Frustrating spins 1/2 and 5/2 on a fan of 5 triangles

Sites 1, 4, 5, 6 have spin s = 1/2; sites 2, 3, 7 have spin s = 5/2. H = Σ J Sᵢ·Sⱼ over 11 bonds:
J = 4 on 1–2, 3–4, 4–5, 5–6
J = 1 on 2–7, 3–7, 5–7
J = x on 1–7, 2–3, 4–7, 6–7
As x rises from 0, bound the first point x* at which the ground state's total spin changes.

Bounds are rounded outwards (lower ones down, upper ones up), and the intercepts and slopes of the states' lines are rounded up. Percentages come from the printed bounds.

Write H = A + xB. For x ≤ 0, Lieb–Mattis applies to the sublattices {1,4,6,7} and {2,3,5}, of spins 3×1/2 + 5/2 = 4 and 2×5/2 + 1/2 = 11/2, so S = 3/2. Let E be the lowest energy with S = 3/2, and F that of the other 9 sectors. Certified diagonalization (<0.1 s) gives, at x = 0:
S | multiplets | energy ≥ | slope ⟨B⟩ ≤
1/2 | 32 | −29.909 | 3.372
3/2 | 61 | −32.786 | 8.926
5/2 | 78 | −30.640 | 8.418
7/2 | 77 | −27.227 | 8.298
9/2 | 64 | −22.649 | 8.102
The 5 sectors left out have energy ≥ −16.901.

Split B into solvable pieces, with S(…) summing spins:
  S₇·S(1,4,6) ≥ −(3/2)×(5/2 + 1) = −5.25
  S₂·S₃ ≥ −(5/2)×(5/2 + 1) = −8.75
So B ≥ −5.25 − 8.75 = −14. By Weyl, F ≥ −30.64 − 14x while E's state at x = 0 gives E ≤ −32.785 + 8.926x, so x* ≥ 2.145/22.926 ≥ 0.0935.

E and F are concave, so they lie above their chords and below their states' lines ⟨A⟩ + x⟨B⟩. The spin holds while one of E's lines is under F's chords, and has changed once one of F's lines is under E's chords. A coarse scan first finds the spin changed at x = 1, so start there.
x = 1: E ≥ −27.771 with line −20.927 − 6.843x, and F ≥ −28.82 (S = 1/2) with line −24.073 − 4.746x.
  −32.785 + 8.926x minus F's chord is −2.145 at 0 and 4.961 at 1, so x* ≥ 1×2.145/7.106 ≥ 0.30.
  −24.073 − 4.746x minus E's chord is 8.713 at 0 and −1.048 at 1, so x* ≤ 1×8.713/9.761 ≤ 0.90.
x = 0.5: E ≥ −28.511 with line −32.495 + 7.972x, and F ≥ −28.467 (S = 1/2) with line −29.583 + 2.236x.
  [0, 0.5] is safe: at worst, at 0.5, −28.509 < −28.467.
  −32.495 + 7.972x minus F's chord is −0.042 at 0.5 and 4.297 at 1, so x* ≥ 0.5 + 0.5×0.042/4.339 ≥ 0.50.
  −24.073 − 4.746x minus E's chord is 2.065 at 0.5 and −1.048 at 1, so x* ≤ 0.5 + 0.5×2.065/3.113 ≤ 0.84.
x = 0.7: E ≥ −27.083 with line −30.791 + 5.299x, and F ≥ −28.112 (S = 1/2) with line −28.922 + 1.159x.
  −32.495 + 7.972x minus F's chord is −0.042 at 0.5 and 1.1974 at 0.7, so x* ≥ 0.5 + 0.2×0.042/1.2394 ≥ 0.5067.
  −29.583 + 2.236x minus E's chord is 0.046 at 0.5 and −0.9348 at 0.7, so x* ≤ 0.5 + 0.2×0.046/0.9808 ≤ 0.5094.
x = 0.508: E ≥ −28.4468 with line −32.4791 + 7.938x, and F ≥ −28.4484 (S = 1/2) with line −29.5688 + 2.2058x.
  −32.4791 + 7.938x minus F's chord is −0.0431 at 0.5 and 0.001804 at 0.508, so x* ≥ 0.5 + 0.008×0.0431/0.044904 ≥ 0.5076.
  −29.5688 + 2.2058x minus E's chord is 0.0451 at 0.5 and −0.0014536 at 0.508, so x* ≤ 0.5 + 0.008×0.0451/0.0465536 ≤ 0.5078.

So 0.5076 ≤ x* ≤ 0.5078. The width is 0.039% of the lower end, and Weyl's bound reached 18% of that end. To first order in x, S = 1/2 would cross at (−29.909 + 32.786)/(8.926 − 3.372) ≈ 0.518. Classical spins start to cant near 0.448. Further diagonalization finds a ground state with S = 1/2 at x = 0.509, 1, 1.5 and 2; S = 3/2 at x = 3, 5 and 10.